Certifying the spin gap of a C₁₄H₁₄ dianion with one hexagon in the Hubbard model

The neutral parent is C₁₄H₁₄, with the SMILES [CH2]C(=C)C1=C([CH2])C(=C)C(=C)C(=C)C1=C. Its 14 carbons, numbered in that order, have one π orbital each, and the 14 bonds are 1–2–3, 4–5–6, 7–8, 9–10, 11–12, 13–14, 2–4, 4–13, 5–7, 7–9, 9–11 and 11–13. The Hamiltonian is H = −t Σ hᵢⱼ + U Σ nᵢ↑nᵢ↓, where hᵢⱼ = Σσ (c†ᵢσ cⱼσ + h.c.) hops along a bond. Here t = 1 and U = 1, so energies are in units of t.

For 16 π electrons in this finite lattice model, E(M) is the lowest energy with Sᶻ = M, that is, with total spin at least M. Is the ground state a singlet, and by what margin?

Bounds are rounded outwards (lower ones down, upper ones up). Gaps and percentages come from the rounded numbers.

The Hückel levels are ±2.447, ±1.821, ±1.618, ±1.207, ±0.618, ±0.492 and 0 (twice), so 16 free electrons close a shell below a gap of 0.492.

Free electrons have −16.41 at M = 0 and −15.91 at M = 1. With the interaction, matrix-product states of bond dimension 200 give E(0) ≤ −11.966 and E(1) ≤ −11.727.

The trial states suggest Δ = E(1) − E(0) ≈ 0.239, but a positive lower bound on Δ needs a lower bound on E(1) above −11.966. We minimize ⟨H⟩ over moments for which ⟨A†B⟩ is a positive semidefinite matrix, and verify the dual solution in interval arithmetic. The sector enters as ⟨A†Z⟩ = 0 for Z = Σnᵢ − 16 and, for M = 1, the total Sᶻ − 1. Moments are averaged over the four permutations of the atoms that preserve H. Rung 0 draws A and B from 1, cᵢσ, nᵢ, nᵢ↑nᵢ↓, cᵢ↑cᵢ↓ and the spins Sᵢ, and each later rung adds a family, all together with adjoints, spin-rotated images and i ↔ j.

rung | added | moments | seconds | E(0) ≥ | E(1) ≥ | Δ ≥ | Δ ≤
0 | – | 342 and 623 | 0.8 | −14.406 | −13.914 | −1.948 | 2.679
1 | nᵢ↓cᵢ↑ on the 14 atoms | 478 and 895 | 1.2 | −12.251 | −12.018 | −0.052 | 0.524
2 | Sᶻᵢcⱼ↑ + S⁻ᵢcⱼ↓ on the 14 bonds | 947 and 1863 | 6.7 | −12.072 | −11.866 | 0.100 | 0.345
3 | Sᶻᵢcₖ↑ + S⁻ᵢcₖ↓ on the 21 pairs i, k two bonds apart | 2130 and 4440 | 66 | −12.018 | −11.818 | 0.148 | 0.291

Rung 2 is the first to prove Δ > 0, and the last bracket is 60% as wide as the expected gap. So the ground state is a singlet, and these bounds put every other spin at least 0.148 higher. The differences of each rung's two lower bounds, 0.233, 0.206 and 0.200 from rung 1 on, are only estimates. At rung 2, a rotation-invariant mixture with only ⟨S²⟩ ≥ 2 has 947 moments and gives E(1) ≥ −12.072, a loss of 0.206.

Some uncertified moments at rung 3, beside the symmetry-averaged trial states', are:

moment | M = 0, optimum | M = 0, trial | M = 1, optimum | M = 1, trial
⟨Sᶻ₁⟩ | 0.000 | 0.000 | 0.228 | 0.276
⟨Sᶻ₂⟩ | 0.000 | 0.000 | −0.018 | −0.028
⟨Sᶻ₄⟩ | 0.000 | 0.000 | 0.031 | 0.009
⟨Sᶻ₅⟩ | 0.000 | 0.000 | 0.004 | 0.001
⟨Sᶻ₆⟩ | 0.000 | 0.000 | 0.044 | −0.008
⟨Sᶻ₇⟩ | 0.000 | 0.000 | 0.016 | 0.014
⟨Sᶻ₈⟩ | 0.000 | 0.000 | 0.108 | 0.112
⟨Sᶻ₉⟩ | 0.000 | 0.000 | 0.020 | 0.022
⟨h₁₂⟩ | 1.256 | 1.264 | 1.215 | 1.217
⟨h₂₄⟩ | 0.807 | 0.794 | 0.868 | 0.874
⟨h₄₅⟩ | 0.997 | 0.997 | 0.974 | 0.964
⟨h₅₆⟩ | 1.429 | 1.448 | 1.405 | 1.462
⟨h₅₇⟩ | 0.770 | 0.749 | 0.804 | 0.769
⟨h₇₈⟩ | 1.591 | 1.631 | 1.424 | 1.442
⟨h₇₉⟩ | 0.795 | 0.767 | 0.889 | 0.898
⟨h₉,₁₀⟩ | 1.573 | 1.619 | 1.328 | 1.286